The Neumann gap of a hexomino

A · · ·
B · · ·
C D E F

With ∂ψ/∂n = 0 on the boundary of these 6 unit squares, the continuum −∇² has λ₁ = 0. Bound λ₂. Where is its eigenfunction steepest?

Bounds are rounded outwards (lower ones down, upper ones up). Widths come from the printed bounds.

Let m be the mean of ψ on a square. Over adjacent pairs, Σ(m − m′)² ≤ ∫|∇ψ|², and the variance within the squares is at most ∫|∇ψ|²/π². Adding the variances between and within them gives 1/λ₂ ≤ 1/a + 1/π², where a is the gap of the squares' graph Laplacian.

The graph is a tree. Join every pair of squares by its path. By Cauchy–Schwarz, 6/a is at most the largest total length of the paths through one link.

link | smaller side | sizes | each side's summed distances to it | total length
CD | ABC | 3, 3 | 3, 3 | 3×3 + 3×3 + 3×3 = 27
BC | AB | 2, 4 | 1, 6 | 2×4 + 4×1 + 2×6 = 24
DE | EF | 2, 4 | 1, 6 | 2×4 + 4×1 + 2×6 = 24
AB | A | 1, 5 | 0, 10 | 5 + 10 = 15
EF | F | 1, 5 | 0, 10 | 5 + 10 = 15

So a ≥ 2/9 and λ₂ ≥ 0.217. The Laplacian has the diagonal (1, 2, 2, 2, 2, 1). With 0.267 taken off it, the pivots are 0.733, 0.369, −0.979, 2.75, 1.37, 0.0031. Only C's is negative, so a > 0.267 and λ₂ ≥ 0.259. From above, try a bilinear ψ with these corner values:

−22 −21   ·   ·   ·
−18 −18   ·   ·   ·
−11  −6  10  20  24
 −7  −2   9  20  24

Summed from A to F, ∫|∇ψ|² = (76 + 604 + 246 + 1132 + 664 + 96)/6 = 1409/3, ∫ψ² = (14080 + 6616 + 1644 + 832 + 8164 + 17472)/36 = 12202/9 and ∫ψ = 0. Without its mean, ψ gives λ₂ ≤ 0.347. On triangles of diameter h, Crouzeix–Raviart elements with Liu's correction, and conforming linear ones, give these lower and upper bounds:

h | edges | lower | upper | width/upper | time
1 | 43 | 0.292 | 0.346 | 16% | 6 ms
1/2 | 158 | 0.305 | 0.326 | 6.4% | 10 ms
1/4 | 604 | 0.3113 | 0.3188 | 2.4% | 20 ms
1/8 | 2360 | 0.3134 | 0.3163 | 0.92% | 80 ms (also bounding λ₃ to λ₆)

As the last mesh also gives λ₃ ≥ 1.11, the level is simple. An accurate trial state spends these percentages of its kinetic energy in each square, uncertified:

 3  ·  ·  ·
19  ·  ·  ·
16 37 21  4

B, D and E take 77% of it, on 50% of the area.